Bounds from closed walks for the Hubbard model of poly(1,3-cyclobutadienylene ethynylene)

An infinite chain of C6H2 units is modelled by one π orbital on each of the sites A, B, C, D, E, F (carbon). Each cell's bonds, with the far end's cell offset in brackets, are of three types:
  α: E–F, with t = 3
  β: A–B, A–D, B–C, C–D, with t = 2.4
  γ: C–E, F–A(1), with t = 2.2
Coordination numbers are 3 for A and C, and 2 for B, D, E and F.

  H = −Σ_bonds t T_ij + Σ_sites U d_i,

with T_ij = Σ_σ (c†_iσ c_jσ + h.c.), n_i = n_i↑ + n_i↓ and d_i = n_i↑ n_i↓. Here U = 5. Energies are in eV. There is n = 1 electron per site, and e is the ground-state energy per site. What do closed walks prove about e and ⟨d⟩?

Bounds are rounded outwards (lower ones down, upper ones up), and quadrature weights so that they add up to 1. Gaps come from the printed bounds, as does the percentage after “at least”, which is rounded down.

The Langer–Mattis bound. The lattice is bipartite, so averaging over particle–hole conjugation makes every ⟨n_iσ⟩ = ½. Then b_iσ = (2n_i,−σ − 1)c_iσ has {b, b†} = 1 and ⟨{c, b†}⟩ = 0, so c and b obey Pauli's principle as two orbitals would. Since d = (c†b + b†c)/4 + n_σ/2, H is quadratic in them apart from U/4 per site, and a level ε of the hopping matrix gives the block [[ε, 0.625], [0.625, 0]] for each spin. Filling the negative levels gives
  e ≥ 1.25 − avg √(ε² + 1.5625),
where avg is the mean over that matrix's spectrum. The Fermi sea in a staggered magnetic field ±Δ has ⟨d_i⟩ = ¼ − m_i², m_i being its staggered shift of ⟨n_i↑⟩. With |U|m² ≥ 2Δm − Δ²/|U|,
  e ≤ 1.25 + Δ²/5 − avg √(ε² + Δ²).

At wave number k the levels solve ε⁶ − 41.72ε⁴ + 342.2992ε² + (334.5408 cos k)ε = 0. Let w count the walks of j steps to each site, weighted by the product of their t. Then Σw², averaged over the start, is M_2j = avg ε^2j.
  From A (and likewise C), by j:
    1: 2.4 on B, D; 2.2 on F(−1). Σw² = 16.36.
    2: 16.36 on A; 11.52 on C; 6.6 on E(−1). Σw² = 443.92.
    3: 66.912 on B, D; 55.792 on F(−1); 25.344 on E; 14.52 on C(−1). Σw² ≈ 12920.
  From B (and likewise D), by j:
    1: 2.4 on A, C. Σw² = 11.52.
    2: 11.52 on B, D; 5.28 on F(−1), E. Σw² = 321.1776.
    3: 66.912 on A, C; 15.84 on E(−1), F. Σw² ≈ 9456.2.
  From E (and likewise F), by j:
    1: 3 on F; 2.2 on C. Σw² = 13.84.
    2: 13.84 on E; 6.6 on A(1); 5.28 on B, D. Σw² = 290.8624.
    3: 56.04 on F; 55.792 on C; 25.344 on A; 15.84 on B(1), D(1). Σw² = 7397.3584.
Carried on to j = 6, this gives M_2 = (2 × 16.36 + 2 × 11.52 + 2 × 13.84)/6 = 1043/75, M_4 = (2 × 443.92 + 2 × 321.1776 + 2 × 290.8624)/6 = 26399/75, M_6 ≈ 9924.6, M_8 ≈ 293570, M_10 ≈ 8897200 and M_12 ≈ 273430000. Numbers marked ≈ are rounded from exact fractions, which the later steps use.

In x = ε², the square root has negative even derivatives and positive odd ones. So Gauss's quadrature overestimates its mean, and Radau's, with an extra node at x = 0, underestimates it.
  One Gauss node, at M_2: e ≥ 1.25 − √(1043/75 + 1.5625) ≥ −2.6831.
  One Radau node, at M_4/M_2 ≈ 25.311 with weight M_2²/M_4 ≈ 0.54944, and Δ = 1.5: 1.25 + 0.45 − (0.45056) × 1.5 − (0.54944)√(25.311 + 2.25) gives e ≤ −1.8603.
More nodes are zeros of the orthogonal polynomials P_(j+1) = εP_j − a_j P_(j−1), with a_j = 1043/75, 892076/78225, ≈6.4041, ≈10.005, ≈4.5890, ≈12.099. An equation with ≈ has rounded coefficients, and the nodes solve the exact one. Each sum is of weight × square root, and its bound is certified from unrounded values.
  Gauss, to M_6: x² − 31.715x + 89.06 ≈ 0 at 3.11388 and 28.60086; 0.57654 × 2.16249 + 0.42346 × 5.49212 ≈ 3.57246, so e ≥ −2.3225.
  Radau, to M_8, Δ = 1.34: 625x² − 26075x + 213937 = 0 at 11.22463 and 30.49537; 0.33333 × 1.34000 + 0.33334 × 3.60836 + 0.33333 × 5.68251 ≈ 3.54362, so e ≤ −1.9345.
  Gauss, to M_10: x³ − 46.309x² + 487.84x − 408.7 ≈ 0 at 0.91581, 14.39790 and 30.99532; 0.41177 × 1.57426 + 0.28335 × 3.99505 + 0.30488 × 5.70595 ≈ 3.51986, so e ≥ −2.2699.
  Radau, to M_12, Δ = 1.3: x³ − 58.408x² + 992.61x − 4550.2 ≈ 0 at 7.39338, 19.57559 and 31.43903; 0.30340 × 1.30000 + 0.24327 × 3.01386 + 0.18075 × 4.61146 + 0.27258 × 5.75578 ≈ 3.53003, so e ≤ −1.9420.
Walks of 16 steps give −2.2607 ≤ e ≤ −1.9443, and of 24 steps give −2.2582 ≤ e ≤ −1.9454, and of 32 steps give −2.2580 ≤ e ≤ −1.9455, in <0.1 s. By Radau's rule the lower formula is at most −2.2579.

Anderson's bound instead spreads one cell of H − μN over equivalent terms of an operator h on the sites A0 B0 C0 D0 E0 F0, numbered from 1, and takes its lowest level over all particle numbers. Sites are named by position, so B1 is site B of cell 1. The best weights, at μ = 2.5, round to
  h = −3 T_56 − 3.23(T_12 + T_14)/2 − 6.37(T_23 + T_34)/2 − 4.4 T_35 − 0.99 d_1 + 10.99 d_3 + 10(d_2 + d_4)/2 + 9.97 d_5 + 0.03 d_6 + 0.49 n_1 − 5.49 n_3 − 5(n_2 + n_4)/2 − 4.98 n_5 − 0.02 n_6.
With 0, 1, 2, … electrons the lowest levels are about 0.00, −11.36, −20.09, −24.07, −27.00, −28.216, −28.220, −28.224, −27.01, −24.08, −20.11, −11.37, 0.00. The proved minimum gives e ≥ [−28.2244 + 2.5 × 6]/6 ≥ −2.2041. A separate certificate, not shown, has less rounded coefficients, and its own minimum over all particle numbers gives −2.2035.
Below, U varies, and the best bounds' gap is relative to |upper bound|.
U | Langer–Mattis | cluster | upper bound | gap
1.25 | −2.8134 | −2.8884 | −2.7427 | 2.6%
2.5 | −2.6038 | −2.6378 | −2.4582 | 5.9%
5 | −2.2580 | −2.2035 | −1.9455 | 13%
10 | −1.7494 | −1.5693 | −1.2466 | 26%
20 | −1.1562 | −0.9222 | −0.6758 | 36%
The cluster is better at U = 5, 10 and 20. At large U the two formulas tend to −(2086/75)/|U| and −(1043/75)/|U|.

At U = 5, a matrix-product state of bond dimension 100 improves the upper bound to −2.0736, so at least 40% of the gap between the two 32-step bounds lies on the upper side. Thus −2.2035 ≤ e ≤ −2.0736 eV. The lower bound comes from the separate certificate for the cluster. Since e is concave in U with slope ⟨d⟩, the chord to U = 10 gives ⟨d⟩ ≥ (−1.5693 + 2.0736)/5 ≥ 0.100, and that to U = 1.25 gives ⟨d⟩ ≤ (−2.0736 + 2.8134)/3.75 ≤ 0.198. Uncertified, the lower formula's slope is 0.124, and the best trial state has 0.155.